Certifying the spin gap of a C₁₁H₁₁ radical with one heptagon in the Pariser–Parr–Pople model

The molecule is C₁₁H₁₁, with the SMILES [CH2]C=C1C=CC=CC=C1C=C. Its 11 carbons, numbered in that order, have one π orbital each, and the 11 bonds are 1–2–…–11 and 3–9. The Hamiltonian is H = −t Σ hᵢⱼ + U Σ nᵢ↑nᵢ↓ + Σ Vᵢⱼ(nᵢ − 1)(nⱼ − 1), where hᵢⱼ = Σσ (c†ᵢσ cⱼσ + h.c.) hops along a bond. Here t = 2.4 eV and U = 11.26 eV. The geometry is idealized as flat, with bonds of 1.4 Å, regular rings, radial bonds from the rings and 120° angles in the chains; 1–2–3–9 and 3–9–10–11 are trans. The last sum has each pair of atoms once. At r Å apart, Vᵢⱼ is Ohno's form U/√(1 + (Ur/14.4)²) rounded to 0.01 eV, which at the shortest distances gives 7.59 eV at 1.40 Å, 5.35 eV at 2.37 Å and 5.25 eV at 2.425 Å.

For 11 π electrons in this finite lattice model, E(S) is the lowest energy with total spin S. Which spin lies lowest, and by how much?

Bounds are rounded outwards (lower ones down, upper ones up). Gaps and percentages come from the rounded numbers.

The Hückel levels are −5.360, −3.754, −3.555, −2.400, −1.615, 0.747, 0.875, 2.400, 3.054, 4.400 and 5.208 eV, so 11 free electrons leave an open shell, with one in the orbital at 0.747 eV. Atom by atom, the frontier orbital is (0.41, −0.13, −0.37, −0.13, 0.41, 0, −0.41, 0.13, 0.37, 0.13, −0.41) at 0.747 eV. The odd ring on atoms 3, 4, 5, 6, 7, 8 and 9 puts the graph outside Lieb's theorem. The table has the first four of the six possible spins.

S | multiplets | free electrons | E(S) ≤ (Lanczos vector)
1/2 | 104,544 | −32.62 | −23.037
3/2 | 81,675 | −30.13 | −21.022
5/2 | 24,200 | −25.33 | −17.433
7/2 | 2,904 | −18.72 | −12.805

The trial states suggest Δ = E(3/2) − E(1/2) ≈ 2.015 eV, but a positive lower bound on Δ needs a lower bound on E(3/2) above −23.037 eV. We minimize ⟨H⟩ over moments for which ⟨A†B⟩ is a positive semidefinite matrix, and verify the dual solution in interval arithmetic. The sector enters as ⟨A†Z⟩ = 0 for Z = Σnᵢ − 11 and the total Sᶻ − S and S⁺, which annihilate a multiplet's top state. Moments are averaged over the symmetry (1↔11, 2↔10, 3↔9, 4↔8, 5↔7). Rung 0 draws A and B from 1, cᵢσ, nᵢ, nᵢ↑nᵢ↓, cᵢ↑cᵢ↓ and the spins Sᵢ, and each later rung adds a family, all together with adjoints, spin-rotated images and i ↔ j.

rung | added | moments | seconds | E(1/2) ≥ | E(3/2) ≥ | Δ ≥ | Δ ≤
0 | – | 393 and 393 | 0.7 | −32.543 | −30.052 | −7.015 | 11.521
1 | nᵢ↓cᵢ↑ on the 11 atoms | 563 and 563 | 1.1 | −27.845 | −25.717 | −2.680 | 6.823
2 | c†ᵢσ cⱼσ′ and cᵢσ cⱼσ′ on the 11 bonds | 1513 and 1513 | 12 | −24.814 | −22.522 | 0.515 | 3.792
3 | Sᶻᵢcⱼ↑ + S⁻ᵢcⱼ↓ on the 11 bonds | 2087 and 2087 | 19 | −24.444 | −22.291 | 0.746 | 3.422
4 | nᵢcⱼ↑ on the 11 bonds | 3022 and 3022 | 43 | −24.171 | −21.967 | 1.070 | 3.149
5 | c†ⱼ↓cᵢ↑cᵢ↓ on the 11 bonds | 4280 and 4280 | 106 | −24.055 | −21.872 | 1.165 | 3.033

Rung 2 is the first to prove Δ > 0, and the last bracket is 93% as wide as the expected gap. For the other spins, rung 1 without the condition on S⁺ gives E(S) ≥ −21.765 eV for all S ≥ 5/2. So the ground state is a doublet, and these bounds put every other spin at least 1.165 eV higher. The differences of each rung's two lower bounds, 2.128, 2.292, 2.153, 2.204 and 2.183 eV from rung 1 on, are only estimates. At rung 3, a rotation-invariant mixture with only ⟨S²⟩ ≥ 15/4 has 948 moments and gives E(3/2) ≥ −24.412 eV, a loss of 2.121 eV. Keeping Sᶻ = 3/2 but dropping the condition on S⁺ gives −22.292 eV, a loss of 0.001 eV.

Some uncertified moments at rung 5, beside the symmetry-averaged trial states', are:

moment | S = 1/2, optimum | S = 1/2, trial | S = 3/2, optimum | S = 3/2, trial
⟨Sᶻ₁⟩ | 0.081 | 0.090 | 0.273 | 0.311
⟨Sᶻ₂⟩ | −0.010 | −0.031 | 0.054 | 0.026
⟨Sᶻ₃⟩ | 0.058 | 0.096 | 0.117 | 0.140
⟨Sᶻ₄⟩ | 0.048 | −0.030 | 0.143 | 0.138
⟨Sᶻ₅⟩ | 0.050 | 0.153 | 0.085 | 0.032
⟨Sᶻ₆⟩ | 0.048 | −0.057 | 0.156 | 0.206
⟨h₁₂⟩ | 1.589 | 1.649 | 1.137 | 1.106
⟨h₂₃⟩ | 0.884 | 0.835 | 1.132 | 1.251
⟨h₃₄⟩ | 1.121 | 1.340 | 0.928 | 0.776
⟨h₃₉⟩ | 0.940 | 0.637 | 0.788 | 0.656
⟨h₄₅⟩ | 1.203 | 1.040 | 1.210 | 1.370
⟨h₅₆⟩ | 1.177 | 1.227 | 1.081 | 1.025
electrons per orbital at −1.615 | 1.829 | 1.864 | 1.247 | 1.114
electrons per orbital at 0.747 | 0.634 | 0.951 | 0.897 | 0.906
electrons per orbital at 0.875 | 0.536 | 0.156 | 0.871 | 0.936
electrons per orbital at 2.400 | 0.090 | 0.124 | 0.223 | 0.187
electrons per orbital at 3.054 | 0.064 | 0.058 | 0.124 | 0.115

For the plain Hubbard model on the same graph, in units of t, the first rungs give these lower bounds on Δ.

model | E(1/2) ≤ | E(3/2) ≤ | difference | rung 1 | rung 2 | rung 3
Hubbard, U = 1t | −11.076 | −10.222 | 0.854 | 0.651 | 0.679 | 0.755
Hubbard, U = 2t | −8.998 | −8.293 | 0.705 | 0.164 | 0.270 | 0.455
Hubbard, U = 4t | −6.127 | −5.641 | 0.486 | −0.445 | −0.253 | 0.083